Raising a lower bound with cutting planes, one fixed square at a time: 3 electrons in 4 orbitals of Al₃ as a flat ring with equal angles and spacing 2.60 Å

Al₃, as a flat ring with equal angles and spacing 2.60 Å. We keep 3 electrons in 4 delocalized ROHF/cc-pVDZ orbitals of the doublet, named by their main parts, and freeze the other 36. Filled in the mean field: 1 = s(Al1). Half filled: 2 = σ(Al1–Al2–Al3). Empty: 3 = p(Al1) + σ*(Al1–Al2), 4 = p(Al1) − σ*(Al1–Al2).

Let a_p and b_p remove an up and a down electron from orbital p, and E_pq = a_p†a_q + b_p†b_q. Then H = Σ h_pq E_pq + ½ Σ (pq|rs) (E_pq E_rs − δ_qr E_ps) is defined by these rounded integrals, with h_pq = h_qp and (pq|rs) = (qp|rs) = (rs|pq). Any others are set to zero. That can drop small repulsion integrals, apart from their mean field, which we add to h. With that and the rounding, this H is only a model of the active space. Energies are in millihartree.
h11 = −973, h22 = −675, h33 = −661, h44 = −469, h12 = −11, h13 = −18, h14 = 43, h23 = −22, h24 = 52, h34 = −45
(11|11) = 331, (11|22) = 234, (11|33) = 293, (11|44) = 252, (22|22) = 234, (22|33) = 216, (22|44) = 230, (33|33) = 285, (33|44) = 232, (44|44) = 261
(12|12) = 37, (13|13) = 58, (14|14) = 27, (23|23) = 20, (24|24) = 34, (34|34) = 23
(11|12) = −11, (11|13) = 10, (11|14) = −24, (11|23) = 14, (11|24) = −34, (11|34) = 27, (22|12) = 21, (22|13) = 6, (22|14) = −13, (22|34) = −6, (33|12) = −14, (33|13) = 10, (33|14) = −17, (33|23) = 10, (33|24) = −22, (33|34) = 25, (44|12) = 15, (44|14) = −12, (44|23) = −11, (44|24) = 9, (44|34) = −3
(12|13) = 7, (12|14) = −16, (12|23) = −6, (12|24) = 13, (12|34) = −18, (13|14) = 10, (13|23) = −8, (13|24) = −18, (13|34) = −2, (14|23) = −10, (23|24) = −13, (23|34) = 7, (24|34) = −17

E₀ is the lowest energy of this finite-basis H for 3 electrons with total spin 1/2. ⟨H⟩ is linear in the moments γ_pq = ⟨E_pq⟩ and Γ(pq|rs) = ⟨E_pq E_rs⟩ − δ_qr γ_ps, the spin-free one- and two-electron reduced density matrices (RDMs). As H is real, we can take the state to be real, with γ_pq = γ_qp and Γ(pq|rs) = Γ(rs|pq) = Γ(qp|sr). Minimizing ⟨H⟩ over all values of the moments that meet a chosen set of necessary conditions is a semidefinite program, and gives a lower bound (the variational 2-RDM method, or bootstrap).

Our operators are the excitations E_pq, the triplet excitations M_pq = √6 b_p†a_q, the singlet pairs S_pq = b_q a_p + b_p a_q, the triplet pairs T_pq = √6 a_q a_p, the hole pairs S† and T†, and c_p = √2 a_p and c†. The square roots only clear fractions. Averaging a state over all directions of its spin leaves γ and Γ unchanged, so we always do so, for trial states too. Then γ and Γ determine the averages of our operators' products, through ⟨a_p†a_q⟩ = γ_pq/2, ⟨a_p†b_r†b_s a_q⟩ = [2Γ(pq|rs) + Γ(ps|rq)]/6 and ⟨a_p†a_r†a_s a_q⟩ = [Γ(pq|rs) − Γ(ps|rq)]/6, and the same with a and b exchanged.

The N-representability conditions that we impose are:
- Sum rules, two for the number of electrons and one for the total spin: Σ γ_pp = 3, Σ_r Γ(pq|rr) = 2γ_pq and Σ Γ(pq|qp) = 0.
- The square O†O has ⟨O†O⟩ ≥ 0 for every real combination O of the operators in a chosen basis, so that their moment matrix ⟨A†B⟩ is positive semidefinite. It has a block for each type of operator, and the constant 1 counts as type E. Complete blocks give the P (S, T), Q (S†, T†) and G (E, M) conditions.

For a cubic operator O, the three-body terms cancel in the anticommutator {O†, O} = O†O + OO†, which we take as its square. So ⟨{O†, O}⟩ ≥ 0 is one more condition on the same moments (Erdahl). Cubic operators in the basis get blocks of their own, with entries ⟨{A†, B}⟩. The blocks Ec and Ma hold the products E_pq c_r (spin 1/2) and M_pq a_r (spin 3/2), and if complete they give the T2 condition. Sc and Ta hold S_pq c_r (spin 1/2) and T_pq a_r (spin 3/2), and give T1. Not all are independent, as S_pq c_r + S_qr c_p + S_rp c_q = 0.

This H is small enough to diagonalize, so we do that first. To make a trial state, we take the main kets of the exact lowest state, and optimize and round their amplitudes. This trial state, which we don't normalize, gives an upper bound. In its kets, pq creates the singlet pair a_p†b_q† + a_q†b_p†, pp creates a_p†b_p†, and a lone p creates a_p†.
ψ = 500|11 2⟩ − 52|33 2⟩ − 16|33 1⟩ − 16|44 2⟩ − 11|22 4⟩ − 11|34 1⟩ + 9|12 3⟩ − 9|34 2⟩ − 7|12 4⟩ + 7|22 3⟩ + 5|13 4⟩ + 5|24 1⟩ + 3|11 4⟩ + 3|13 2⟩
Its energy is U ≈ −1868.506, and its correlation energy, counted from its first ket, is 9.5. The orbitals hold 1.97, 1.00, 0.03 and 0.01 electrons, each rounded separately. By the gap we mean U minus the lower bound, and by a gain or loss a rise or fall of the lower bound. We also use E₀ to judge our progress and decide when to stop.

We start with every linear and quadratic operator in the basis. The bound is then −1869.519.

Instead of enlarging the basis, we now add cutting planes: single conditions ⟨{O†, O}⟩ ≥ 0, in which O has up to 6 terms with fixed coefficients. The most violated cut on a few operators is the lowest eigenvector of their moment matrix at the minimizer. We also try 1 − θ times that matrix plus θ times the trial state's, which favours an O that nearly annihilates ψ. The eigenvectors are scaled and rounded to integers.

If the square averages to −v at the minimizer and to s in ψ, then moving the minimizer a fraction v/(v + s) of the way to ψ satisfies the cut. So its gain has the ceiling gap × v/(v + s). At each step we search the cubic operators for small sets that give a violated cut, and shortlist up to ten by cheap estimates that use ψ. We make their cuts for θ = 0, 0.5, 0.8 and 0.95, and discard any that the minimizer satisfies. We try the rest by solving again, and keep the best. Those that we show or work through are picked afterwards: the winner, and a random sample that favours cuts from the same set. Choices are made before rounding, and ties or very near ties are broken arbitrarily. Gains, losses and computed bounds follow from the rounded gaps, so a very small gain or loss shows as zero. Moments, matrix entries, weights and other diagnostics are each rounded from unrounded values, so they can disagree in the last digits, or show as zero when small. Numbers are computed in floating point unless they are called proved. Proved bounds are rounded outwards, and the windows between them come from the printed numbers, as do percentages. By the minimizer we mean the optimal moments, taken near their analytic centre if they aren't unique.

Steps 1 to 6, showing only what we keep:
step | gap | θ | O | ⟨{O†, O}⟩ | in ψ | ceiling | gain
1 | 1.013 | 0 | 31 S12c3 − 16 S11c3 − 11 S22c1 + 10 S12c4 + 3 S24c3 + S33c4 | −18 | 5.8 | 0.77 | 0.220
2 | 0.793 | 0.8 | 26 M11a3 − 22 M11a4 − 12 M11a2 + 12 M21a4 + M21a2 + M41a2 | −10 | 3.6 | 0.58 | 0.125
3 | 0.668 | 0.5 | 26 S23c1 − 11 S34c1 − 9 S33c1 − 5 S12c3 − S33c2 | −12 | 4.6 | 0.48 | 0.092
4 | 0.576 | 0.8 | 34 M43a4 − 23 M42a4 + 5 M42a3 − M41a2 | −8.6 | 3.0 | 0.43 | 0.039
5 | 0.537 | 0 | 4 S22c3 + 4 S33c1 + 3 S11c3 + 2 S24c1 − S12c4 − S44c1 | −0.22 | 0.16 | 0.31 | 0.027
6 | 0.510 | 0.5 | 24 S14c3 − 17 S12c3 + 15 S23c1 − 8 S22c1 − 6 S12c4 − S33c2 | −5.4 | 2.6 | 0.34 | 0.019

The dual solution is a certificate: it writes ⟨H⟩ as the bound plus nonnegative terms, such as weighted squares. A term's slack is its value in ψ, so the slacks add up to the gap and show where the bound, or ψ, falls short. In a tight certificate, an operator's square can therefore have a large weight only if the operator nearly annihilates ψ. A certificate's split into squares isn't unique, so squares that we quote in different places can come from different splits.

Step 7. The gap is 0.491. We try 18 cuts, and show 7.
Slack in each block or other part of the certificate, leaving out any that rounds to zero: E 0.061, M 0.050, S 0.051, S† 0.030, cuts 0.299.
Terms with most slack, taking at most one from each block: the square of S12c3 − 0.52 S11c3 − 0.35 S22c1 + 0.32 S12c4 + … with weight 20 has 0.12; the square of S23c1 − 0.42 S34c1 − 0.35 S33c1 − 0.19 S12c3 + … with weight 9.0 has 0.06; the square of M11a3 − 0.85 M11a4 − 0.46 M11a2 + 0.46 M21a4 + … with weight 9.0 has 0.05.
The minimizer has Γ(44|44) = 0.0033 (0.0020 in ψ) and Γ(24|42) = −0.0001 (−0.0015 in ψ; coefficient 34 in ⟨H⟩, counting every term with this moment). For A = M43a4, B = M42a4, C = M42a3, D = M13a4 and F = M41a2,
⟨{A†, A}⟩ = 3γ44 − Γ(33|44) − 2Γ(34|43) − 3Γ(44|44) = 0.00515
⟨{A†, B}⟩ = −Γ(23|44) − 2Γ(24|43) = 0.00459, ⟨{B†, B}⟩ = 3γ44 − Γ(22|44) − 2Γ(24|42) − 3Γ(44|44) = 0.00674
⟨{A†, C}⟩ = Γ(23|34) − Γ(24|33) + 3Γ(24|44) = −0.00296, ⟨{B†, C}⟩ = Γ(22|34) − Γ(23|42) − 3Γ(34|44) = 0.00064, ⟨{C†, C}⟩ = 3γ44 + Γ(22|33) − 2Γ(22|44) − Γ(23|32) − Γ(24|42) − 2Γ(33|44) − Γ(34|43) = 0.0376
⟨{A†, D}⟩ = 3γ14 − Γ(13|34) − 2Γ(14|33) − 3Γ(14|44) = 0.0154, ⟨{B†, D}⟩ = −Γ(13|24) − 2Γ(14|23) = −0.069, ⟨{C†, D}⟩ = 3Γ(14|24) = 0.002, ⟨{D†, D}⟩ = 3γ11 − 2Γ(11|33) − 2Γ(11|44) − Γ(13|31) − Γ(14|41) + Γ(33|44) − Γ(34|43) = 5.90
⟨{A†, F}⟩ = Γ(13|24) − Γ(14|23) = 0.0319, ⟨{B†, F}⟩ = Γ(12|24) − Γ(14|22) + 3Γ(14|44) = −0.051, ⟨{C†, F}⟩ = Γ(12|23) − Γ(13|22) + 2Γ(13|44) + Γ(14|43) = 0.057, ⟨{D†, F}⟩ = 0, ⟨{F†, F}⟩ = 3γ44 + Γ(11|22) − 2Γ(11|44) − Γ(12|21) − Γ(14|41) − 2Γ(22|44) − Γ(24|42) = 2.96
In ψ, these entries are 0.00470; 0.00367, 0.00934; −0.00172, 0.0024, 0.037; 0.012, −0.065, 0, 5.90; 0.0295, −0.0423, 0.037, 0, 2.96.
θ | O | ⟨{O†, O}⟩ | in ψ | ceiling | gain
0 | 40A − 38B + 6C − D − F | −1.1 | 6.2 | 0.074 | 0.001
0.5 | 40A − 33B + 5C − F | −0.52 | 4.9 | 0.047 | 0.001
0.8 | 40A − 29B + 5C − F | −0.29 | 4.2 | 0.032 | 0.001
0.95 | 40A − 28B + 5C − F | −0.20 | 4.0 | 0.023 | 0.000
0 | 21 M43a4 − 15 M41a3 − 13 M42a4 + 9 M32a3 + 6 M42a3 − M13a4 | −1.1 | 2.2 | 0.164 | 0.003
0.5 | 32 M43a4 − 26 M42a4 − 15 M41a3 + 8 M42a3 − M13a4 − M41a2 | −3.3 | 2.9 | 0.261 | 0.012
0 | 27 S11c3 + 20 S12c3 + 18 S14c3 + 12 S22c3 − S11c2 + S44c3 | −3.3 | 4.1 | 0.219 | 0.002
We keep the square of 32 M43a4 − 26 M42a4 − 15 M41a3 + 8 M42a3 − M13a4 − M41a2. To see why M41a3 and M13a4 go together, note that (M41a3)†|44 2⟩ = (M13a4)†|11 2⟩. These kets have amplitudes −16 and 500 in ψ, so they cancel in the adjoint of M41a3 + 0.032 M13a4. Its square averages to 0.0071 in ψ, against 0.013 for M41a3 alone.

Step 8. The gap is 0.479. We try 16 cuts, and show 6.
The minimizer has γ12 = 0.017 (0.005 in ψ; coefficient −22 in ⟨H⟩). For A = M11a3, B = M11a4, C = M21a4, D = M21a3, F = M21a2 and G = M41a2,
⟨{A†, A}⟩ = 3γ11 − 3Γ(11|11) − Γ(11|33) − 2Γ(13|31) = 0.00813
⟨{A†, B}⟩ = −Γ(11|34) − 2Γ(13|41) = −0.00013, ⟨{B†, B}⟩ = 3γ11 − 3Γ(11|11) − Γ(11|44) − 2Γ(14|41) = 0.0113
⟨{A†, C}⟩ = −2Γ(12|43) − Γ(13|42) = −0.00653, ⟨{B†, C}⟩ = 3γ12 − 3Γ(11|12) − 2Γ(12|44) − Γ(14|42) = 0.01327, ⟨{C†, C}⟩ = 3γ22 − 2Γ(11|22) + Γ(11|44) − Γ(12|21) − Γ(14|41) − 2Γ(22|44) − Γ(24|42) = 0.0365
⟨{A†, D}⟩ = 3γ12 − 3Γ(11|12) − 2Γ(12|33) − Γ(13|32) = 0.0030, ⟨{B†, D}⟩ = −2Γ(12|34) − Γ(14|32) = −0.0032, ⟨{C†, D}⟩ = Γ(11|34) − Γ(13|41) − 2Γ(22|34) − Γ(23|42) = −0.0017, ⟨{D†, D}⟩ = 3γ22 − 2Γ(11|22) + Γ(11|33) − Γ(12|21) − Γ(13|31) − 2Γ(22|33) − Γ(23|32) = 0.0117
⟨{A†, F}⟩ = −2Γ(12|23) − Γ(13|22) = −0.0926, ⟨{B†, F}⟩ = −2Γ(12|24) − Γ(14|22) = 0.0795, ⟨{C†, F}⟩ = Γ(11|24) − Γ(12|41) − 3Γ(22|24) = 0.0165, ⟨{D†, F}⟩ = Γ(11|23) − Γ(12|31) − 3Γ(22|23) = 0.007, ⟨{F†, F}⟩ = 3γ22 − Γ(11|22) − 2Γ(12|21) − 3Γ(22|22) = 2.99
⟨{A†, G}⟩ = −Γ(13|24) − 2Γ(14|23) = −0.066, ⟨{B†, G}⟩ = −3Γ(14|24) = 0.001, ⟨{C†, G}⟩ = −3Γ(24|24) = −0.001, ⟨{D†, G}⟩ = −3Γ(23|24) = −0.002, ⟨{F†, G}⟩ = 3γ24 − 2Γ(11|24) − Γ(12|41) − 3Γ(22|24) = 0.00, ⟨{G†, G}⟩ = 3γ44 + Γ(11|22) − 2Γ(11|44) − Γ(12|21) − Γ(14|41) − 2Γ(22|44) − Γ(24|42) = 2.96
In ψ, these entries are 0.01036; 0.00034, 0.01394; −0.0065, 0.01473, 0.0387; 0.0044, −0.00394, −0.0031, 0.0122; −0.0573, 0.072, 0.020, −0.003, 2.99; −0.065, 0, 0, 0, 0.00, 2.96.
θ | O | ⟨{O†, O}⟩ | in ψ | ceiling | gain
0 | 36A − 29B + 15C − 14D + 2F + G | −4.5 | 4.4 | 0.242 | 0.005
0.5 | 39A − 35B − 19D + 17C + 2F + G | −6.0 | 4.0 | 0.287 | 0.004
0.8 | 40A − 37B − 21D + 19C + 2F + G | −6.3 | 4.0 | 0.293 | 0.004
0.95 | 40A − 37B − 23D + 19C + 2F + G | −6.2 | 4.1 | 0.288 | 0.003
0 | 6 S33c1 + 3 S14c3 + 3 S24c1 + 2 S22c3 − 2 S44c1 + S11c3 | −0.13 | 0.20 | 0.189 | 0.008
0.5 | 38 S33c1 + 24 S22c3 + 22 S24c1 − 11 S44c1 − 7 S12c4 + S23c4 | −4.0 | 9.3 | 0.144 | 0.006
We keep the square of 6 S33c1 + 3 S14c3 + 3 S24c1 + 2 S22c3 − 2 S44c1 + S11c3. Since S11c3 takes an electron from the nearly empty orbital 3, and its adjoint puts an electron into the nearly full s(Al1), both nearly annihilate ψ, and its square averages to only 0.015 there.

Step 9. The gap is 0.471. We try 20 cuts, and show 7.
The minimizer has γ12 = 0.016 (0.005 in ψ; coefficient −22 in ⟨H⟩). For A = M11a4, B = M11a3, C = M21a3, D = M21a4, F = M41a4 and G = M21a2,
⟨{A†, A}⟩ = 3γ11 − 3Γ(11|11) − Γ(11|44) − 2Γ(14|41) = 0.01093
⟨{A†, B}⟩ = −Γ(11|34) − 2Γ(13|41) = 0.0003, ⟨{B†, B}⟩ = 3γ11 − 3Γ(11|11) − Γ(11|33) − 2Γ(13|31) = 0.0080
⟨{A†, C}⟩ = −2Γ(12|34) − Γ(14|32) = −0.0033, ⟨{B†, C}⟩ = 3γ12 − 3Γ(11|12) − 2Γ(12|33) − Γ(13|32) = 0.0044, ⟨{C†, C}⟩ = 3γ22 − 2Γ(11|22) + Γ(11|33) − Γ(12|21) − Γ(13|31) − 2Γ(22|33) − Γ(23|32) = 0.0130
⟨{A†, D}⟩ = 3γ12 − 3Γ(11|12) − 2Γ(12|44) − Γ(14|42) = 0.01386, ⟨{B†, D}⟩ = −2Γ(12|43) − Γ(13|42) = −0.0061, ⟨{C†, D}⟩ = Γ(11|34) − Γ(13|41) − 2Γ(22|34) − Γ(23|42) = −0.0010, ⟨{D†, D}⟩ = 3γ22 − 2Γ(11|22) + Γ(11|44) − Γ(12|21) − Γ(14|41) − 2Γ(22|44) − Γ(24|42) = 0.0356
⟨{A†, F}⟩ = 3γ14 − 3Γ(11|14) − 3Γ(14|44) = 0.0021, ⟨{B†, F}⟩ = −Γ(13|44) − 2Γ(14|43) = 0.0002, ⟨{C†, F}⟩ = −Γ(23|44) − 2Γ(24|43) = 0.0045, ⟨{D†, F}⟩ = 3γ24 − 2Γ(11|24) − Γ(12|41) − 3Γ(24|44) = 0.0016, ⟨{F†, F}⟩ = 3γ44 − Γ(11|44) − 2Γ(14|41) − 3Γ(44|44) = 0.012
⟨{A†, G}⟩ = −2Γ(12|24) − Γ(14|22) = 0.085, ⟨{B†, G}⟩ = −2Γ(12|23) − Γ(13|22) = −0.0795, ⟨{C†, G}⟩ = Γ(11|23) − Γ(12|31) − 3Γ(22|23) = −0.001, ⟨{D†, G}⟩ = Γ(11|24) − Γ(12|41) − 3Γ(22|24) = 0.016, ⟨{F†, G}⟩ = −Γ(22|44) − 2Γ(24|42) = −0.002, ⟨{G†, G}⟩ = 3γ22 − Γ(11|22) − 2Γ(12|21) − 3Γ(22|22) = 2.99
In ψ, these entries are 0.01394; 0.00034, 0.01036; −0.00394, 0.0044, 0.0122; 0.01473, −0.0065, −0.0031, 0.0387; 0.0003, −0.0002, 0.0037, 0.0013, 0.013; 0.072, −0.057, −0.003, 0.020, −0.001, 2.99.
θ | O | ⟨{O†, O}⟩ | in ψ | ceiling | gain
0 | 17A − 15B + 9C − 8D − 4F − G | −1.5 | 1.3 | 0.252 | 0.006
0.5 | 19A − 17B + 11C − 9D − 4F − G | −1.9 | 1.3 | 0.280 | 0.006
0.8 | 21A − 19B + 13C − 10D − 4F − G | −2.4 | 1.5 | 0.290 | 0.006
0.95 | 22A − 21B + 14C − 10D − 4F − G | −2.6 | 1.6 | 0.292 | 0.005
0.95 | 40 M11a3 − 38 M11a4 − 23 M21a3 + 19 M21a4 + 2 M21a2 + M41a2 | −10 | 4.1 | 0.33 | 0.007
0.95 | 40 S12c3 − 16 S22c4 + 9 S23c1 − S11c2 + S24c3 | −0.76 | 4.2 | 0.072 | 0.000
0.5 | 36 S12c3 − 15 S22c4 − 15 S23c1 + 2 S24c3 − S11c2 + S33c2 | −8.7 | 4.7 | 0.31 | 0.009
We keep the square of 36 S12c3 − 15 S22c4 − 15 S23c1 + 2 S24c3 − S11c2 + S33c2. Note that (S12c3)†|12 4⟩ = 2 (S24c3)†|11 2⟩ and (S12c3)†|24 1⟩ = −(S24c3)†|11 2⟩. In ψ, |12 4⟩, |24 1⟩ and |11 2⟩ have amplitudes −7, 5 and 500, so they cancel in the adjoint of S12c3 + 0.038 S24c3. Its square averages to 0.0059 in ψ, against 0.0088 for S12c3 alone.

Step 10. The gap is 0.462. We try 16 cuts, and show 6.
The minimizer has Γ(12|41) = −0.0031 (−0.0060 in ψ; coefficient −32 in ⟨H⟩) and γ24 = 0.0035 (0.0059 in ψ; coefficient 104 in ⟨H⟩). For A = S14c3, B = S23c1 and C = S33c1,
⟨{A†, A}⟩ = 4 − 2γ11 − 2γ33 − 2γ44 + Γ(11|33) + 2Γ(11|44) + 2Γ(14|41) + Γ(33|44) = 0.00206
⟨{A†, B}⟩ = γ24 − Γ(11|24) − Γ(12|41) − Γ(23|34) − Γ(24|33) = −0.0033, ⟨{B†, B}⟩ = 4 − 2γ11 − 2γ22 − 2γ33 + Γ(11|22) + Γ(11|33) + 2Γ(22|33) + 2Γ(23|32) = 0.00337
⟨{A†, C}⟩ = 2γ34 − 2Γ(11|34) − 2Γ(13|41) − 2Γ(33|34) = −0.0006, ⟨{B†, C}⟩ = −4γ23 + 2Γ(11|23) + 4Γ(23|33) = 0.0056, ⟨{C†, C}⟩ = 8 − 4γ11 − 8γ33 + 4Γ(11|33) + 4Γ(33|33) = 0.020
In ψ, these entries are 0.0028; −0.0021, 0.0062; −0.0003, 0.0053, 0.019.
θ | O | ⟨{O†, O}⟩ | in ψ | ceiling | gain
0 | 4A + 4B − C | −0.039 | 0.056 | 0.190 | 0.010
0.5 | 4A + 3B − C | −0.025 | 0.040 | 0.178 | 0.007
0 | 40 S11c3 − 22 S12c3 + 14 S22c1 − 4 S24c3 − S33c4 + S44c3 | −6.2 | 4.9 | 0.258 | 0.013
0 | 40 S11c3 − 21 S12c3 − 3 S24c3 − S33c4 + S44c3 | −2.6 | 5.5 | 0.148 | 0.004
0 | 5 S23c1 + 3 S14c3 − 2 S22c3 − 2 S33c1 − 2 S34c1 − S24c1 | −0.11 | 0.11 | 0.231 | 0.011
0 | 4 S23c1 + 3 S14c3 − S33c1 − S34c1 | −0.041 | 0.057 | 0.193 | 0.009
We keep the square of 40 S11c3 − 22 S12c3 + 14 S22c1 − 4 S24c3 − S33c4 + S44c3. Note that (S11c3)†|44 2⟩ = (S44c3)†|11 2⟩. These kets have amplitudes −16 and 500 in ψ, so they cancel in the adjoint of S11c3 + 0.032 S44c3. Its square averages to 0.0071 in ψ, against 0.015 for S11c3 alone.

Step 11. The gap is 0.449. We try 15 cuts, and show 5.
The minimizer has Γ(33|44) = 0.0040 (0.0022 in ψ) and Γ(14|14) = −0.074 (−0.063 in ψ; coefficient 27 in ⟨H⟩). For A = M31a4, B = M41a4, C = M21a3, D = M41a3, F = M13a4 and G = M23a4,
⟨{A†, A}⟩ = 3γ33 − 2Γ(11|33) + Γ(11|44) − Γ(13|31) − Γ(14|41) − 2Γ(33|44) − Γ(34|43) = 0.06802
⟨{A†, B}⟩ = 3γ34 − 2Γ(11|34) − Γ(13|41) − 3Γ(34|44) = 0.01017, ⟨{B†, B}⟩ = 3γ44 − Γ(11|44) − 2Γ(14|41) − 3Γ(44|44) = 0.0127
⟨{A†, C}⟩ = −3Γ(23|43) = 0.0112, ⟨{B†, C}⟩ = −Γ(23|44) − 2Γ(24|43) = 0.0048, ⟨{C†, C}⟩ = 3γ22 − 2Γ(11|22) + Γ(11|33) − Γ(12|21) − Γ(13|31) − 2Γ(22|33) − Γ(23|32) = 0.0143
⟨{A†, D}⟩ = −3Γ(34|34) = −0.0228, ⟨{B†, D}⟩ = Γ(11|34) − Γ(13|41) − 3Γ(34|44) = −0.0014, ⟨{C†, D}⟩ = 3γ24 − 2Γ(11|24) − Γ(12|41) − Γ(23|34) − 2Γ(24|33) = −0.0051, ⟨{D†, D}⟩ = 3γ44 + Γ(11|33) − 2Γ(11|44) − Γ(13|31) − Γ(14|41) − 2Γ(33|44) − Γ(34|43) = 0.016
⟨{A†, F}⟩ = −3Γ(13|13) = 0.6167, ⟨{B†, F}⟩ = −3Γ(13|14) = 0.0955, ⟨{C†, F}⟩ = 3Γ(12|14) = 0.067, ⟨{D†, F}⟩ = 3Γ(14|14) = −0.222, ⟨{F†, F}⟩ = 3γ11 − 2Γ(11|33) − 2Γ(11|44) − Γ(13|31) − Γ(14|41) + Γ(33|44) − Γ(34|43) = 5.902
⟨{A†, G}⟩ = −3Γ(13|23) = −0.088, ⟨{B†, G}⟩ = −2Γ(13|24) − Γ(14|23) = −0.102, ⟨{C†, G}⟩ = Γ(12|24) + Γ(13|34) + 2Γ(14|22) − Γ(14|33) = −0.038, ⟨{D†, G}⟩ = 3Γ(14|24) = −0.002, ⟨{F†, G}⟩ = 3γ12 − 2Γ(12|33) − 2Γ(12|44) − Γ(13|32) − Γ(14|42) = 0.050, ⟨{G†, G}⟩ = 3γ22 − 2Γ(22|33) − 2Γ(22|44) − Γ(23|32) − Γ(24|42) + Γ(33|44) − Γ(34|43) = 2.95
In ψ, these entries are 0.07016; 0.01188, 0.0129; 0.0100, 0.0037, 0.0122; −0.0196, −0.0017, −0.0032, 0.013; 0.6134, 0.1062, 0.065, −0.189, 5.901; −0.094, −0.094, −0.030, 0, 0.002, 2.95.
θ | O | ⟨{O†, O}⟩ | in ψ | ceiling | gain
0 | 25A + 12B − 8C − 6D − 3F + G | −1.5 | 1.4 | 0.232 | 0.009
0 | 40 S11c4 + 25 S22c4 + 21 S12c4 + 4 S33c4 + S11c2 | −7.5 | 6.1 | 0.248 | 0.016
0 | 39 S11c4 + 23 S22c3 + 17 S22c4 + 11 S11c3 + 4 S33c4 + S44c2 | −5.9 | 6.9 | 0.207 | 0.010
0.95 | 10 S11c4 + 5 S12c4 + 5 S22c4 + S33c4 | −0.26 | 0.43 | 0.169 | 0.007
0 | 12 S14c3 + 11 S23c1 − 10 S12c3 − 5 S12c4 + 5 S22c1 − S24c3 | −0.90 | 0.67 | 0.257 | 0.011
We keep the square of 40 S11c4 + 25 S22c4 + 21 S12c4 + 4 S33c4 + S11c2. Note that (S11c4)†|33 2⟩ = (S33c4)†|11 2⟩. These kets have amplitudes −52 and 500 in ψ, so they cancel in the adjoint of S11c4 + 0.1 S33c4. Its square averages to 0.0063 in ψ, against 0.091 for S11c4 alone.

Step 12. The gap is 0.433. We try 23 cuts, and show 7.
The minimizer has γ23 = −0.010 (0.001 in ψ; coefficient −44 in ⟨H⟩). For A = S23c1, B = S14c3 and C = S33c1,
⟨{A†, A}⟩ = 4 − 2γ11 − 2γ22 − 2γ33 + Γ(11|22) + Γ(11|33) + 2Γ(22|33) + 2Γ(23|32) = 0.00282
⟨{A†, B}⟩ = γ24 − Γ(11|24) − Γ(12|41) − Γ(23|34) − Γ(24|33) = −0.0030, ⟨{B†, B}⟩ = 4 − 2γ11 − 2γ33 − 2γ44 + Γ(11|33) + 2Γ(11|44) + 2Γ(14|41) + Γ(33|44) = 0.0020
⟨{A†, C}⟩ = −4γ23 + 2Γ(11|23) + 4Γ(23|33) = 0.0061, ⟨{B†, C}⟩ = 2γ34 − 2Γ(11|34) − 2Γ(13|41) − 2Γ(33|34) = −0.00024, ⟨{C†, C}⟩ = 8 − 4γ11 − 8γ33 + 4Γ(11|33) + 4Γ(33|33) = 0.0184
In ψ, these entries are 0.0062; −0.0021, 0.0028; 0.0053, −0.0003, 0.0193.
θ | O | ⟨{O†, O}⟩ | in ψ | ceiling | gain
0 | 3A + 2B − C | −0.020 | 0.031 | 0.170 | 0.011
0.5 | 3B + 3A − C | −0.027 | 0.033 | 0.195 | 0.016
0.8 | 4B + 3A − C | −0.031 | 0.040 | 0.189 | 0.012
0.5 | 40 S14c3 + 39 S23c1 − 11 S33c1 − 8 S22c3 − 6 S12c3 − S33c2 | −8.3 | 6.4 | 0.244 | 0.035
0.8 | 34 S23c1 + 29 S14c3 + 15 S22c1 − 10 S33c1 − 2 S24c3 − S23c4 | −5.6 | 2.4 | 0.30 | 0.015
0.8 | 32 S14c3 + 30 S23c1 − 9 S33c1 + 6 S22c1 − S24c3 | −3.1 | 2.7 | 0.231 | 0.012
0 | 40 S23c1 + 28 S14c3 − 13 S33c1 − S33c2 | −4.7 | 5.7 | 0.196 | 0.022
We keep the square of 40 S14c3 + 39 S23c1 − 11 S33c1 − 8 S22c3 − 6 S12c3 − S33c2. Since S12c3 takes an electron from the nearly empty orbital 3, and its adjoint puts an electron into the nearly full s(Al1), both nearly annihilate ψ, and its square averages to only 0.0088 there.

Step 13. The gap is 0.398. We try 14 cuts, and show 7.
The minimizer has γ12 = 0.015 (0.005 in ψ; coefficient −22 in ⟨H⟩). For A = M11a3, B = M11a4, C = M21a4, D = M21a3, F = M21a2 and G = M41a2,
⟨{A†, A}⟩ = 3γ11 − 3Γ(11|11) − Γ(11|33) − 2Γ(13|31) = 0.00770
⟨{A†, B}⟩ = −Γ(11|34) − 2Γ(13|41) = 0.00040, ⟨{B†, B}⟩ = 3γ11 − 3Γ(11|11) − Γ(11|44) − 2Γ(14|41) = 0.01072
⟨{A†, C}⟩ = −2Γ(12|43) − Γ(13|42) = −0.00659, ⟨{B†, C}⟩ = 3γ12 − 3Γ(11|12) − 2Γ(12|44) − Γ(14|42) = 0.01309, ⟨{C†, C}⟩ = 3γ22 − 2Γ(11|22) + Γ(11|44) − Γ(12|21) − Γ(14|41) − 2Γ(22|44) − Γ(24|42) = 0.0359
⟨{A†, D}⟩ = 3γ12 − 3Γ(11|12) − 2Γ(12|33) − Γ(13|32) = 0.00311, ⟨{B†, D}⟩ = −2Γ(12|34) − Γ(14|32) = −0.00415, ⟨{C†, D}⟩ = Γ(11|34) − Γ(13|41) − 2Γ(22|34) − Γ(23|42) = −0.0016, ⟨{D†, D}⟩ = 3γ22 − 2Γ(11|22) + Γ(11|33) − Γ(12|21) − Γ(13|31) − 2Γ(22|33) − Γ(23|32) = 0.0139
⟨{A†, F}⟩ = −2Γ(12|23) − Γ(13|22) = −0.0577, ⟨{B†, F}⟩ = −2Γ(12|24) − Γ(14|22) = 0.0797, ⟨{C†, F}⟩ = Γ(11|24) − Γ(12|41) − 3Γ(22|24) = 0.0264, ⟨{D†, F}⟩ = Γ(11|23) − Γ(12|31) − 3Γ(22|23) = −0.010, ⟨{F†, F}⟩ = 3γ22 − Γ(11|22) − 2Γ(12|21) − 3Γ(22|22) = 2.99
⟨{A†, G}⟩ = −Γ(13|24) − 2Γ(14|23) = −0.070, ⟨{B†, G}⟩ = −3Γ(14|24) = 0.001, ⟨{C†, G}⟩ = −3Γ(24|24) = −0.0005, ⟨{D†, G}⟩ = −3Γ(23|24) = −0.002, ⟨{F†, G}⟩ = 3γ24 − 2Γ(11|24) − Γ(12|41) − 3Γ(22|24) = 0.00, ⟨{G†, G}⟩ = 3γ44 + Γ(11|22) − 2Γ(11|44) − Γ(12|21) − Γ(14|41) − 2Γ(22|44) − Γ(24|42) = 2.96
In ψ, these entries are 0.01036; 0.00034, 0.01394; −0.00649, 0.01473, 0.0387; 0.00438, −0.00394, −0.0031, 0.01215; −0.0573, 0.0721, 0.0196, −0.003, 2.99; −0.065, 0, 0, 0, 0.00, 2.96.
θ | O | ⟨{O†, O}⟩ | in ψ | ceiling | gain
0 | 40A − 39B + 19C − 16D + 2F + G | −3.4 | 4.5 | 0.171 | 0.004
0.5 | 40A − 39B − 19D + 19C + 2F + G | −3.4 | 4.1 | 0.180 | 0.003
0.8 | 40A − 38B − 21D + 19C + 2F + G | −3.0 | 4.0 | 0.171 | 0.002
0.95 | 40A − 38B − 23D + 19C + 2F + G | −2.7 | 4.1 | 0.158 | 0.001
0.95 | 40 M31a4 − 4 M13a4 − M12a4 + M22a4 + M23a4 | −1.1 | 4.3 | 0.081 | 0.001
0 | 25 M31a4 + 12 M41a4 − 7 M21a3 − 6 M41a3 − 3 M13a4 + M23a4 | −1.2 | 1.4 | 0.184 | 0.005
0.5 | 40 M31a4 + 17 M41a4 − 11 M21a3 − 4 M13a4 + 2 M23a4 | −1.3 | 4.5 | 0.089 | 0.001
We keep the square of 25 M31a4 + 12 M41a4 − 7 M21a3 − 6 M41a3 − 3 M13a4 + M23a4. Note that (M31a4)†|33 2⟩ = −(M13a4)†|11 2⟩. These kets have amplitudes −52 and 500 in ψ, so they cancel in the adjoint of M31a4 − 0.1 M13a4. Its square averages to 0.0065 in ψ, against 0.070 for M31a4 alone.

Step 14. The gap is 0.393. We try 17 cuts, and show 7.
The minimizer has γ12 = 0.015 (0.005 in ψ; coefficient −22 in ⟨H⟩) and Γ(11|24) = 0.020 (0.012 in ψ; coefficient −68 in ⟨H⟩). For A = S14c3, B = S33c1, C = S12c3, D = S22c3, F = S44c1 and G = S11c2,
⟨{A†, A}⟩ = 4 − 2γ11 − 2γ33 − 2γ44 + Γ(11|33) + 2Γ(11|44) + 2Γ(14|41) + Γ(33|44) = 0.00204
⟨{A†, B}⟩ = 2γ34 − 2Γ(11|34) − 2Γ(13|41) − 2Γ(33|34) = −0.00076, ⟨{B†, B}⟩ = 8 − 4γ11 − 8γ33 + 4Γ(11|33) + 4Γ(33|33) = 0.0180
⟨{A†, C}⟩ = −2γ24 + 2Γ(11|24) + 2Γ(12|41) + Γ(24|33) = 0.00257, ⟨{B†, C}⟩ = 2γ23 − 2Γ(11|23) − 2Γ(12|31) − 2Γ(23|33) = −0.0015, ⟨{C†, C}⟩ = 4 − 2γ11 − 2γ22 − 2γ33 + 2Γ(11|22) + Γ(11|33) + 2Γ(12|21) + Γ(22|33) = 0.0067
⟨{A†, D}⟩ = 4Γ(12|42) = 0.00054, ⟨{B†, D}⟩ = −4Γ(12|32) = 0.0013, ⟨{C†, D}⟩ = −4γ12 + 4Γ(12|22) + 2Γ(12|33) = −0.0014, ⟨{D†, D}⟩ = 8 − 8γ22 − 4γ33 + 4Γ(22|22) + 4Γ(22|33) = 0.0110
⟨{A†, F}⟩ = 2γ34 + 2Γ(13|41) − 2Γ(34|44) = 0.0067, ⟨{B†, F}⟩ = 4Γ(34|34) = 0.0296, ⟨{C†, F}⟩ = −2Γ(24|34) = −0.0016, ⟨{D†, F}⟩ = 0, ⟨{F†, F}⟩ = 8 − 4γ11 − 8γ44 + 4Γ(11|44) + 4Γ(44|44) = 0.0887
⟨{A†, G}⟩ = 2Γ(14|23) = 0.024, ⟨{B†, G}⟩ = −4Γ(13|23) = −0.122, ⟨{C†, G}⟩ = 2γ13 − 2Γ(11|13) + 2Γ(12|23) = 0.071, ⟨{D†, G}⟩ = −4Γ(12|13) = 0.077, ⟨{F†, G}⟩ = −4Γ(14|24) = −0.001, ⟨{G†, G}⟩ = 8 − 8γ11 − 4γ22 + 4Γ(11|11) + 4Γ(11|22) = 3.98
In ψ, these entries are 0.002784; −0.00035, 0.0193; 0.00138, −0.00175, 0.00884; 0.00066, 0.00187, −0.0002, 0.0074; 0.00746, 0.02617, −0.0009, 0, 0.0926; 0.0236, −0.126, 0.064, 0.0546, 0, 3.98.
θ | O | ⟨{O†, O}⟩ | in ψ | ceiling | gain
0 | 25A + 18B − 15C − 10D − 8F + G | −2.0 | 2.1 | 0.192 | 0.005
0.5 | 33A + 19B − 14C − 12D − 9F + G | −2.6 | 2.1 | 0.217 | 0.006
0.8 | 40A + 20B − 15D − 13C − 9F + G | −2.8 | 2.3 | 0.216 | 0.006
0.95 | 40A + 19B − 15D − 11C − 9F + G | −2.3 | 2.3 | 0.197 | 0.006
0 | 40 S12c3 − 12 S22c1 + 11 S12c4 + 2 S24c3 − S11c2 | −0.42 | 5.6 | 0.027 | 0.000
0.5 | 40 S14c3 + 16 S33c1 − 13 S12c3 − 8 S44c1 | −0.53 | 4.0 | 0.046 | 0.001
0 | 12 S12c3 − 4 S11c3 + 4 S12c4 − 4 S22c1 − 2 S11c4 + S24c3 | −0.34 | 0.44 | 0.171 | 0.017
We keep the square of 12 S12c3 − 4 S11c3 + 4 S12c4 − 4 S22c1 − 2 S11c4 + S24c3.

Step 15. The gap is 0.376. We try 19 cuts, and show 7.
The minimizer has γ12 = 0.015 (0.005 in ψ; coefficient −22 in ⟨H⟩). For A = M11a3, B = M11a4, C = M21a4, D = M21a3, F = M21a2 and G = M41a2,
⟨{A†, A}⟩ = 3γ11 − 3Γ(11|11) − Γ(11|33) − 2Γ(13|31) = 0.008972
⟨{A†, B}⟩ = −Γ(11|34) − 2Γ(13|41) = 0.000189, ⟨{B†, B}⟩ = 3γ11 − 3Γ(11|11) − Γ(11|44) − 2Γ(14|41) = 0.012117
⟨{A†, C}⟩ = −2Γ(12|43) − Γ(13|42) = −0.006793, ⟨{B†, C}⟩ = 3γ12 − 3Γ(11|12) − 2Γ(12|44) − Γ(14|42) = 0.013598, ⟨{C†, C}⟩ = 3γ22 − 2Γ(11|22) + Γ(11|44) − Γ(12|21) − Γ(14|41) − 2Γ(22|44) − Γ(24|42) = 0.03681
⟨{A†, D}⟩ = 3γ12 − 3Γ(11|12) − 2Γ(12|33) − Γ(13|32) = 0.003503, ⟨{B†, D}⟩ = −2Γ(12|34) − Γ(14|32) = −0.004134, ⟨{C†, D}⟩ = Γ(11|34) − Γ(13|41) − 2Γ(22|34) − Γ(23|42) = −0.00155, ⟨{D†, D}⟩ = 3γ22 − 2Γ(11|22) + Γ(11|33) − Γ(12|21) − Γ(13|31) − 2Γ(22|33) − Γ(23|32) = 0.013293
⟨{A†, F}⟩ = −2Γ(12|23) − Γ(13|22) = −0.07505, ⟨{B†, F}⟩ = −2Γ(12|24) − Γ(14|22) = 0.07938, ⟨{C†, F}⟩ = Γ(11|24) − Γ(12|41) − 3Γ(22|24) = 0.0292, ⟨{D†, F}⟩ = Γ(11|23) − Γ(12|31) − 3Γ(22|23) = −0.00865, ⟨{F†, F}⟩ = 3γ22 − Γ(11|22) − 2Γ(12|21) − 3Γ(22|22) = 2.9844
⟨{A†, G}⟩ = −Γ(13|24) − 2Γ(14|23) = −0.07146, ⟨{B†, G}⟩ = −3Γ(14|24) = 0.00186, ⟨{C†, G}⟩ = −3Γ(24|24) = −0.0008, ⟨{D†, G}⟩ = −3Γ(23|24) = −0.00173, ⟨{F†, G}⟩ = 3γ24 − 2Γ(11|24) − Γ(12|41) − 3Γ(22|24) = 0.001, ⟨{G†, G}⟩ = 3γ44 + Γ(11|22) − 2Γ(11|44) − Γ(12|21) − Γ(14|41) − 2Γ(22|44) − Γ(24|42) = 2.957
In ψ, these entries are 0.01036; 0.00034, 0.01394; −0.00649, 0.01473, 0.0387; 0.00438, −0.00394, −0.0031, 0.01215; −0.0573, 0.0721, 0.0196, −0.003, 2.99; −0.065, 0, 0, 0, 0.00, 2.96.
θ | O | ⟨{O†, O}⟩ | in ψ | ceiling | gain
0 | 40A − 36B + 18C − 17D + 2F + G | −2.7 | 4.2 | 0.147 | 0.002
0.5 | 40A − 37B − 20D + 19C + 2F + G | −2.8 | 4.0 | 0.155 | 0.002
0.8 | 40A − 37B − 22D + 19C + 2F + G | −2.6 | 4.0 | 0.148 | 0.001
0.95 | 40A − 38B − 23D + 19C + 2F + G | −2.6 | 4.1 | 0.146 | 0.001
0.5 | 36 S14c3 + 19 S33c1 − 18 S12c3 − 9 S44c1 + 7 S22c4 + S11c2 | −2.1 | 3.4 | 0.144 | 0.003
0.8 | 40 S14c3 + 13 S33c1 − 10 S12c3 − 7 S44c1 | −0.11 | 3.1 | 0.013 | 0.000
0.95 | 7 S14c3 − 2 S12c3 + 2 S33c1 − S12c4 − S44c1 | −0.031 | 0.070 | 0.115 | 0.002
We keep the square of 36 S14c3 + 19 S33c1 − 18 S12c3 − 9 S44c1 + 7 S22c4 + S11c2.

Step 16. The gap is 0.373. We try 15 cuts, and show 7.
The minimizer has γ12 = 0.014 (0.005 in ψ; coefficient −22 in ⟨H⟩). For A = S22c3, B = S11c3, C = S12c3, D = S12c4, F = S11c2 and G = S44c3,
⟨{A†, A}⟩ = 8 − 8γ22 − 4γ33 + 4Γ(22|22) + 4Γ(22|33) = 0.01064
⟨{A†, B}⟩ = 4Γ(12|12) = −0.00522, ⟨{B†, B}⟩ = 8 − 8γ11 − 4γ33 + 4Γ(11|11) + 4Γ(11|33) = 0.01854
⟨{A†, C}⟩ = −4γ12 + 4Γ(12|22) + 2Γ(12|33) = −0.00156, ⟨{B†, C}⟩ = −4γ12 + 4Γ(11|12) + 2Γ(12|33) = −0.00459, ⟨{C†, C}⟩ = 4 − 2γ11 − 2γ22 − 2γ33 + 2Γ(11|22) + Γ(11|33) + 2Γ(12|21) + Γ(22|33) = 0.00884
⟨{A†, D}⟩ = 2Γ(12|43) = 0.01086, ⟨{B†, D}⟩ = 2Γ(12|34) = 0.0042, ⟨{C†, D}⟩ = −2γ34 + Γ(11|34) + Γ(22|34) = −0.0064, ⟨{D†, D}⟩ = 4 − 2γ11 − 2γ22 − 2γ44 + 2Γ(11|22) + Γ(11|44) + 2Γ(12|21) + Γ(22|44) = 0.0298
⟨{A†, F}⟩ = −4Γ(12|13) = 0.072, ⟨{B†, F}⟩ = −4γ23 + 4Γ(11|23) = −0.0118, ⟨{C†, F}⟩ = 2γ13 − 2Γ(11|13) + 2Γ(12|23) = 0.082, ⟨{D†, F}⟩ = 2γ14 − 2Γ(11|14) + 2Γ(12|24) = −0.084, ⟨{F†, F}⟩ = 8 − 8γ11 − 4γ22 + 4Γ(11|11) + 4Γ(11|22) = 3.99
⟨{A†, G}⟩ = 4Γ(24|24) = 0.001, ⟨{B†, G}⟩ = 4Γ(14|14) = −0.2848, ⟨{C†, G}⟩ = 4Γ(14|24) = −0.002, ⟨{D†, G}⟩ = −2Γ(13|24) − 2Γ(14|23) = −0.115, ⟨{F†, G}⟩ = 0, ⟨{G†, G}⟩ = 8 − 4γ33 − 8γ44 + 4Γ(33|44) + 4Γ(44|44) = 7.86
In ψ, these entries are 0.00738; −0.00104, 0.01518; −0.00019, −0.00602, 0.00884; 0.01035, 0.00436, −0.0065, 0.0301; 0.0546, −0.0042, 0.064, −0.076, 3.98; 0, −0.2517, 0, −0.106, 0, 7.87.
θ | O | ⟨{O†, O}⟩ | in ψ | ceiling | gain
0 | 40A + 34B + 25C − 13D − F + G | −2.7 | 4.4 | 0.142 | 0.000
0.5 | 40A + 34B + 26C − 13D − F + G | −2.7 | 4.4 | 0.142 | 0.000
0.8 | 34A + 31B + 24C − 11D − F + G | −2.4 | 3.5 | 0.152 | 0.000
0.95 | 31B + 26C + 26A − 7D − F + G | −1.6 | 2.9 | 0.133 | 0.000
0 | 40 M11a3 − 35 M11a4 + 18 M21a4 − 17 M21a3 + 2 M21a2 + M41a2 | −3.7 | 4.2 | 0.175 | 0.004
0.5 | 40 S11c4 − 29 S11c3 + 7 S22c4 + 5 S33c4 − 2 S44c3 − S34c2 | −0.70 | 6.3 | 0.037 | 0.000
0.8 | 40 S11c4 + 15 S11c3 + 4 S33c4 + 2 S23c4 + 2 S33c1 + S44c2 | −0.50 | 2.5 | 0.062 | 0.000
We keep the square of 40 M11a3 − 35 M11a4 + 18 M21a4 − 17 M21a3 + 2 M21a2 + M41a2.

Step 17. The gap is 0.369. We try 12 cuts, and show 6.
The minimizer has Γ(11|12) = 0.010 (0.000 in ψ; coefficient −22 in ⟨H⟩) and γ44 = 0.0065 (0.0056 in ψ). For A = S11c4, B = S12c4, C = S33c4, D = S23c4, F = S44c2 and G = S44c3,
⟨{A†, A}⟩ = 8 − 8γ11 − 4γ44 + 4Γ(11|11) + 4Γ(11|44) = 0.09195
⟨{A†, B}⟩ = −4γ12 + 4Γ(11|12) + 2Γ(12|44) = −0.0151, ⟨{B†, B}⟩ = 4 − 2γ11 − 2γ22 − 2γ44 + 2Γ(11|22) + Γ(11|44) + 2Γ(12|21) + Γ(22|44) = 0.030
⟨{A†, C}⟩ = 4Γ(13|13) = −0.82495, ⟨{B†, C}⟩ = 4Γ(13|23) = 0.109, ⟨{C†, C}⟩ = 8 − 8γ33 − 4γ44 + 4Γ(33|33) + 4Γ(33|44) = 7.866
⟨{A†, D}⟩ = 4Γ(12|13) = −0.0703, ⟨{B†, D}⟩ = −2γ13 + 2Γ(12|23) + 2Γ(13|22) + Γ(13|44) = 0.078, ⟨{C†, D}⟩ = −4γ23 + 4Γ(23|33) + 2Γ(23|44) = 0.011, ⟨{D†, D}⟩ = 4 − 2γ22 − 2γ33 − 2γ44 + 2Γ(22|33) + Γ(22|44) + 2Γ(23|32) + Γ(33|44) = 1.97
⟨{A†, F}⟩ = −4Γ(12|14) = −0.0964, ⟨{B†, F}⟩ = 2γ14 − 2Γ(12|24) − 2Γ(14|22) − 2Γ(14|44) = 0.084, ⟨{C†, F}⟩ = −4Γ(23|43) = 0.014, ⟨{D†, F}⟩ = 2γ34 − 2Γ(22|34) − 2Γ(23|42) − 2Γ(34|44) = 0.007, ⟨{F†, F}⟩ = 8 − 4γ22 − 8γ44 + 4Γ(22|44) + 4Γ(44|44) = 3.99
⟨{A†, G}⟩ = −4Γ(13|14) = 0.1346, ⟨{B†, G}⟩ = −2Γ(13|24) − 2Γ(14|23) = −0.115, ⟨{C†, G}⟩ = 4γ34 − 4Γ(33|34) − 4Γ(34|44) = −0.004, ⟨{D†, G}⟩ = 2γ24 − 2Γ(23|34) − 2Γ(24|33) − 2Γ(24|44) = 0.02, ⟨{F†, G}⟩ = −4γ23 + 4Γ(23|44) = 0.00, ⟨{G†, G}⟩ = 8 − 4γ33 − 8γ44 + 4Γ(33|44) + 4Γ(44|44) = 7.86
In ψ, these entries are 0.09120; −0.0187, 0.030; −0.8179, 0.126, 7.870; −0.0546, 0.062, 0.003, 1.97; −0.0873, 0.076, 0.013, 0.01, 3.99; 0.1416, −0.106, −0.004, 0.01, −0.01, 7.87.
θ | O | ⟨{O†, O}⟩ | in ψ | ceiling | gain
0 | 40A − 5B + 4C + 2D + F − G | −1.9 | 3.1 | 0.140 | 0.004
0.5 | 40A + 4C − 2B + D + F − G | −1.4 | 1.6 | 0.172 | 0.003
0.8 | 40A + 4C + D + F − G | −1.1 | 1.4 | 0.162 | 0.001
0.95 | 28 M31a4 + 12 M41a4 − 9 M21a3 − 3 M13a4 − 3 M21a4 + M23a4 | −0.27 | 1.6 | 0.053 | 0.001
0.8 | 36 S12c3 + 19 S22c3 − 4 S11c4 + 2 S24c3 − S11c2 | −2.0 | 4.3 | 0.117 | 0.003
0 | 18 S12c3 + 12 S22c3 − 11 S33c1 + 4 S44c1 − S11c2 + S24c3 | −1.3 | 1.6 | 0.165 | 0.007
We keep the square of 18 S12c3 + 12 S22c3 − 11 S33c1 + 4 S44c1 − S11c2 + S24c3.

Steps 18 to 22, showing only what we keep:
step | gap | θ | O | ⟨{O†, O}⟩ | in ψ | ceiling | gain
18 | 0.362 | 0.5 | 35 S12c3 − 13 S22c4 − 7 S11c3 − 6 S11c4 + 2 S24c3 − S11c2 | −1.5 | 2.1 | 0.151 | 0.010
19 | 0.352 | 0 | 40 S11c3 − 28 S12c3 + 18 S22c1 − 4 S24c3 − S33c4 + S44c3 | −1.3 | 5.3 | 0.069 | 0.006
20 | 0.346 | 0 | 40 S11c4 + 10 S11c3 + 4 S33c4 + 2 S23c4 + S44c2 | −1.5 | 3.1 | 0.113 | 0.002
21 | 0.344 | 0 | 37 S33c1 + 29 S14c3 − 14 S12c3 − 14 S44c1 + 12 S24c1 + S11c2 | −2.0 | 4.8 | 0.101 | 0.008
22 | 0.336 | 0 | 40 S11c3 − 32 S12c3 − 3 S24c3 − S33c2 − S33c4 + S44c3 | −2.4 | 4.1 | 0.124 | 0.006

With 22 cuts, the bound is −1868.836 and the gap is 0.330. We stop here to keep the program small. These are the cuts' weights in the final certificate, and what each is now worth:
step | gain when added | weight now | loss if removed now
1 | 0.220 | 0 | 0.000
2 | 0.125 | 0 | 0.000
3 | 0.092 | 0 | 0.000
4 | 0.039 | 0 | 0.000
5 | 0.027 | 0 | 0.000
6 | 0.019 | 0 | 0.000
7 | 0.012 | 0.0057 | 0.012
8 | 0.008 | 0.070 | 0.001
9 | 0.009 | 0 | 0.000
10 | 0.013 | 0 | 0.000
11 | 0.016 | 0.0030 | 0.012
12 | 0.035 | 0.0067 | 0.048
13 | 0.005 | 0.0043 | 0.001
14 | 0.017 | 0 | 0.000
15 | 0.003 | 0 | 0.000
16 | 0.004 | 0.0065 | 0.031
17 | 0.007 | 0 | 0.000
18 | 0.010 | 0.011 | 0.014
19 | 0.006 | 0.0038 | 0.002
20 | 0.002 | 0.0046 | 0.005
21 | 0.008 | 0.0042 | 0.004
22 | 0.006 | 0.0051 | 0.006
Putting the cuts' terms into the basis instead (35 more operators), so that the solver can choose the coefficients, leaves a gap of 0.118.

For comparison, we can always take the most violated cut that we find, with θ = 0. To offset the factors √6, we divide the violations in blocks Ma and Ta by 1.5 before comparing them. That gives these cuts and gaps: 16 S23c1 − 12 S12c3 − 8 S33c1 − S24c3 − S33c2 → 0.866; 32 S12c3 − 10 S11c3 + 2 S24c3 + S33c4 → 0.791; 26 S11c3 − 17 S12c3 + 10 S22c1 − 3 S24c3 − S33c4 + S44c3 → 0.679; 8 S12c3 + 7 S12c4 − 7 S22c3 − 6 S11c3 − 4 S22c1 + S24c3 → 0.621; 23 S23c1 − 18 S12c3 + 9 S11c3 − 9 S12c4 − 2 S24c3 − S33c2 → 0.536; 22 S33c1 − 19 S23c1 − 7 S22c1 − 7 S44c1 + S24c3 → 0.527; 20 S12c3 − 18 S14c3 − 13 S23c1 + 7 S12c4 + S24c3 + S33c2 → 0.490; 36 S11c4 − 14 S11c3 + 14 S22c4 + 11 S12c4 + 4 S33c4 − S44c3 → 0.461; 40 S12c3 − 10 S22c4 − S11c2 + S24c3 + S33c4 → 0.457; 7 S33c1 + 4 S24c1 + 3 S22c3 − 2 S44c1 + S11c3 → 0.443. After as many cuts, the search above had 0.449.

Completing every cubic block would leave a gap of 0.025.

The sum-of-squares certificate for the conditions that we chose, rounded to rational numbers and verified in exact arithmetic, proves E₀ ≥ −1868.836.

With the trial state, we have proved −1868.836 ≤ E₀ ≤ −1868.505, a window of 0.331, or 3.5% of ψ's correlation energy. Our earlier diagonalization gave E₀ ≈ −1868.523, so the lower bound is off by 0.313 and the upper by 0.018.